Consistent marginals for a spin-½ Heisenberg strip with five sites, two triangles and two pentagons per cell

Each cell n ∈ ℤ has spins aₙ, bₙ, cₙ, dₙ and fₙ of length ½ (ħ = 1), and

H = Σₙ [aₙ·bₙ + 2 (aₙ·cₙ + bₙ·cₙ) + aₙ·dₙ + bₙ·dₙ + cₙ·fₙ + dₙ·aₙ₊₁ + fₙ·aₙ₊₁].

Bound the ground-state energy per cell, e, by requiring a cluster's density matrix to look translation invariant.

Gaps and percentages come from the printed, rounded numbers, unless stated otherwise.

On the consecutive sites d₁, f₁, a₂, b₂, c₂, d₂, f₂ (written d₁…f₂), sharing each term equally among its copies gives

K = a₂·b₂ + 2 (a₂·c₂ + b₂·c₂) + a₂·d₂ + b₂·d₂ + c₂·f₂ + d₁·a₂ + f₁·a₂,

whose translates add up to H. The sectors of K begin at −3.407 for total spin ½ (14 multiplets), −3.107 for 3/2 (14), −1.496 for 5/2 (6) and 2.5 for 7/2 (1). So e ≥ −3.407 (bounds are verified and rounded outwards). Averaged over translations, the true state has the same reduced density matrix (marginal) on d₁f₁ and d₂f₂, and minimizing ⟨K⟩ under that condition raises the bound to −3.164. To see what matters, each row below requires one more operator to have the same mean on all its copies in the cluster. Each was picked for its gain and simplicity, from up to 13 tried at that step.

operator | copies' means in the previous optimal density matrix | e ≥ | part of the full gain so far
dₙ·fₙ | 0.25, −0.34 | −3.164 | 100%

The multipliers of these conditions add terms that cancel between translates. Rounded, they give the certificate

K′ = a₂·b₂ + 2 a₂·c₂ + a₂·d₂ + 2 b₂·c₂ + b₂·d₂ + c₂·f₂ + d₁·a₂ + f₁·a₂ + 0.45 d₁·f₁ − 0.45 d₂·f₂.

The sectors of K′ begin at −3.172 for total spin ½, −3.036 for 3/2, −1.485 for 5/2 and 2.5 for 7/2. So e ≥ −3.172. The last row's −3.164 uses the multipliers before rounding, in a separate certificate.

On d₁…a₃, equal shares give −3.272, and equal marginals on d₁f₁a₂ and d₂f₂a₃ give −3.135.

operator | copies' means in the previous optimal density matrix | e ≥ | part of the full gain so far | lost if only this row is dropped (from unrounded values)
fₙ·aₙ₊₁ | −0.20, −0.73 | −3.185 | 64% | 70%
dₙ·fₙ | 0.25, −0.13 | −3.138 | 98% | 30%
dₙ·aₙ₊₁ | −0.17, −0.25 | −3.135 | 100% | 2%

Rounded, the multipliers of these conditions give

K″ = a₂·b₂ + 2 a₂·c₂ + a₂·d₂ + 2 b₂·c₂ + b₂·d₂ + c₂·f₂ + 0.58 d₁·a₂ + 0.42 d₂·a₃ + 0.74 f₁·a₂ + 0.26 f₂·a₃ + 0.16 d₁·f₁ − 0.16 d₂·f₂.

The lowest sectors of K″ begin at −3.141 for total spin 0, −3.134 for 1 and −2.812 for 2. So e ≥ −3.141. The last row's −3.135 uses the multipliers before rounding, in a separate certificate.

Matrix-product states of bond dimension χ give e ≤ −2.758 (χ = 2), −3.033 (χ = 4), −3.071 (χ = 8) and −3.074 (χ = 16 to 32). The best product state found has −1.687, so the correlation energy is about 1.387. The table's three lower bounds impose no condition, equal means for the terms of H, and equal marginals. The gap from the third to −3.074 is given relative to the correlation energy.

best cluster tried of each length | states | no condition | terms of H | marginals | gap | time
a₁…a₂ | 64 | −3.566 | −3.566 | −3.566 | 35% | 0.06 s
d₁…f₂ | 128 | −3.407 | −3.407 | −3.164 | 6.5% | 0.03 s
d₁…a₃ | 256 | −3.272 | −3.176 | −3.135 | 4.4% | 0.04 s
b₁…f₂ | 512 | −3.307 | −3.187 | −3.123 | 3.5% | 0.07 s
a₁…f₂ | 1024 | −3.364 | −3.155 | −3.123 | 3.5% | 0.3 s
a₁…a₃ | 2048 | −3.303 | −3.115 | −3.101 | 1.9% | 1 s
d₁…f₃ | 4096 | −3.213 | −3.130 | −3.091 | 1.2% | 6 s

Hence −3.091 ≤ e ≤ −3.074. The lower bound comes from the marginals on d₁…f₃, by a separate certificate that is not printed. On d₁…f₃, operators outside H close 70% of the gap left at −3.130.

uncertified mean (a selection) | optimum on 7 spins | on 12 | trial state
aₙ·bₙ | 0.216 | 0.225 | 0.224
aₙ·cₙ | −0.419 | −0.433 | −0.435
aₙ·dₙ | −0.381 | −0.402 | −0.407
bₙ·cₙ | −0.441 | −0.464 | −0.465
bₙ·dₙ | −0.534 | −0.506 | −0.505
cₙ·fₙ | −0.293 | −0.234 | −0.221
dₙ·aₙ₊₁ | −0.226 | −0.095 | −0.081
fₙ·aₙ₊₁ | −0.226 | −0.284 | −0.285

With coefficient g on O = aₙ·bₙ + aₙ·dₙ + bₙ·dₙ + cₙ·fₙ + dₙ·aₙ₊₁ + fₙ·aₙ₊₁, equal marginals within d₁…f₃ and freshly optimized trial states with χ ≤ 16 give:

g | e ≥ | e ≤ | product state | gap | ⟨O⟩ at the optimum | in the trial state
0.25 | −2.2323 | −2.2299 | −1.1683 | 0.23% | −0.984 | −0.972
0.5 | −2.4919 | −2.4860 | −1.3391 | 0.51% | −1.092 | −1.076
1 | −3.091 | −3.074 | −1.687 | 1.2% | −1.296 | −1.273
1.5 | −3.782 | −3.753 | −2.044 | 1.7% | −1.461 | −1.437
2 | −4.546 | −4.504 | −2.414 | 2.0% | −1.595 | −1.558